Moment hierarchy for the spin-1/2 XY model on an eight-coordinated hexagonal net, J = (1, 1)

Spins 1/2 with Pauli matrices X, Y, Z sit on an infinite eight-coordinated hexagonal net. Its 3D cell has three sites (A1 to A3), and A2(0,1,0) is A2 shifted by (0,1,0) cells. Each cell's twelve bonds form two symmetry classes:
class 1, J₁ = 1: A1–A2, A1–A2(0,1,0), A1–A3, A1–A3(1,1,0), A2–A3(0,0,1), A2–A3(1,0,1) (making a connected net)
class 2, J₂ = 1: A1–A2(−1,−1,0), A1–A2(1,2,0), A1–A3(−1,0,0), A1–A3(2,1,0), A2–A3(0,1,1), A2–A3(1,−1,1) (making separate nets)
H = Σ J (XᵢXⱼ + YᵢYⱼ) counts each bond once. Bound the ground-state energy per site, e.

Bounds and proved ranges are rounded outwards (lower ends down, upper ends up), and a tiny safety margin can shift even round values. Gaps and percentages come from the printed numbers.

Let t₁, t₂ be the means of ⟨XX + YY⟩ over each class. Then e = 2t₁ + 2t₂. Averaged over spin rotations about z, a bond has ⟨XX⟩ = ⟨YY⟩ = t/2. Squares give a first bound. Products are symmetrized, so that anticommuting strings cancel, and a string outside H is bounded by ±1.
Call A1 site 0 and A2, A3, A2(0,1,0), A3(1,1,0), A3(−1,0,0), A2(−1,−1,0), A2(1,2,0), A3(2,1,0) sites 1 to 8, with T₁ = X₀X₁+X₀X₂+X₀X₃+X₀X₄+Y₀Y₁+Y₀Y₂+Y₀Y₃+Y₀Y₄ and T₂ = X₀X₅+X₀X₆+X₀X₇+X₀X₈+Y₀Y₅+Y₀Y₆+Y₀Y₇+Y₀Y₈. For V = 12 + T₁ + T₂,
  0 ≤ V² = 144 + 24T₁ + 24T₂ + T₁² + 2T₁T₂ + T₂².
On average T₁ = 4t₁, T₂ = 4t₂, T₁² ≤ 40, T₁T₂ ≤ 32 and T₂² ≤ 40, so 96t₁ + 96t₂ ≥ −288.
Multiplying by 1/48 gives e ≥ −6.0000.

Any state bounds e from above. These repeat a unit along the given cell vectors, perhaps with commuting or disjoint gates on top, so that interval arithmetic can evaluate them on the infinite lattice.
optimized unit | repeated by | e ≤
six unentangled spins | (1,0,0) (0,1,0) (0,0,2) | −4 + 10⁻⁶
six spins with 24 commuting gates exp(−iθSᶻSᶻ), one a bond, in local axes | (1,0,0) (0,1,0) (0,0,2) | −4.1400
one 12-site cluster | (1,2,0) (1,0,0) (0,0,2) | −4.0483
one 12-site cluster joined by three 4-site gates | (1,2,0) (1,0,0) (0,0,2) | −4.0791

The matrix ⟨P†Q⟩ over any list of operators is positive semidefinite in every state. A ground state averaged over symmetries keeps its energy, so entries can be equated under translations and 6 point operations, and many vanish or coincide by spin symmetries and time reversal. Optimizing over the remaining entries, or moments, is a semidefinite program, whose dual certificate is verified in interval arithmetic. The list is centred on A1, with 1 included, and reach is the sum of an operator's sites' distances from the centre, in bonds. For example, with A1, A2, A3(−1,0,0), A3 as sites 0 to 3, the matrix's real part includes
P \ Q | X₀ | X₁ | X₂ | iZ₀Y₂ | iZ₀Y₃
X₀ | 1 | (1/2)t₁ | (1/2)t₂ | (1/2)t₂ | (1/2)t₁
X₁ | (1/2)t₁ | 1 | ⟨X₁X₂⟩ | 0 | 0
X₂ | (1/2)t₂ | ⟨X₁X₂⟩ | 1 | −⟨Z₀Z₂⟩ | 0
iZ₀Y₂ | (1/2)t₂ | 0 | −⟨Z₀Z₂⟩ | 1 | ⟨Y₂Y₃⟩
iZ₀Y₃ | (1/2)t₁ | 0 | 0 | ⟨Y₂Y₃⟩ | 1

rung | operators added (how many) | moments | e ≥ | relative gap to −4.1400 | uncertified t₁, t₂ | seconds
1 | X, Y, Z to reach 1 (27); H's own bond strings to reach 1 (16) | 32 | −5.6569 | 37% | −1.41, −1.41 | <0.1
2 | X, Y, Z to reach 3 (555) | 886 | −5.6569 | 37% | −1.41, −1.41 | 2
3 | other Pauli strings on bonds to reach 1 (56) | 886 | −4.2648 | 3.0% | −1.07, −1.07 | 3
4 | H's own bond strings to reach 3 (128) | 2139 | −4.2648 | 3.0% | −1.07, −1.07 | 6
Here and below, a list inherits the bound of any list that it contains, where that is higher than its own solve gave.

Starting from rung 3's −4.2648, each group of operators is either dropped or extended by one shell:
operators | e ≥ if dropped | next reach (how many) | moments | e ≥ if extended
X, Y, Z | −4.5001 | not run | – | –
H's own bond strings | −4.2648 | 3 (128) | 2139 | −4.2648
other Pauli strings on bonds | −5.6569 | not run | – | –
Dropping other Pauli strings on bonds costs most, 1.3921 or 1115% of that rung's gap.

Rung 3 raises the −6.0000 worked out above to −4.2648, with a separate certificate that isn't printed. So −4.2648 ≤ e ≤ −4.1400, which is 0.1400 to 0.2648 below the unentangled state's −4. Quantum Monte Carlo on 1200 sites at temperature 1/10 gives an uncertified −4.1551 ± 0.0011, 88% of the way from the lower bound to the upper. Minimizing and maximizing a mean under rung 3 and e ≤ −4.1400 bounds it too.
symmetry-averaged mean | rung 4, uncertified | best trial state | proved range
t₁ | −1.066 | −1.035 | −1.120 to −0.949
t₂ | −1.066 | −1.035 | −1.121 to −0.950
XX on A1–A1(1,0,0) (2 steps) | 0.503 | not run | 0.386 to 0.597
XX on A1–A1(0,1,0) (2 steps) | 0.500 | not run | 0.376 to 0.596
XX on A1–A2(−1,0,0) (3 steps) | −0.499 | not run | −0.578 to −0.383
XX on A1–A2(1,0,0) (3 steps) | −0.501 | not run | −0.581 to −0.389

At other values of J₂, rung 3 and a state with commuting gates, its repeating unit and angles chosen afresh for each row, give these bounds, beside the rung's uncertified means:
J₂ | e ≥ | e ≤ | relative gap | t₁ | t₂ | XX on A1–A1(1,0,0)
0.25 | −2.7152 | −2.6276 | 3.3% | −1.11 | −0.97 | 0.49
0.5 | −3.2152 | −3.1199 | 3.1% | −1.10 | −1.02 | 0.50
0.75 | −3.7347 | −3.6257 | 3.0% | −1.08 | −1.05 | 0.50
1.25 | −4.8002 | −4.6600 | 3.0% | −1.05 | −1.08 | 0.50
1.5 | −5.3407 | −5.1840 | 3.0% | −1.04 | −1.09 | 0.50
2 | −6.4326 | −6.2399 | 3.1% | −1.02 | −1.10 | 0.50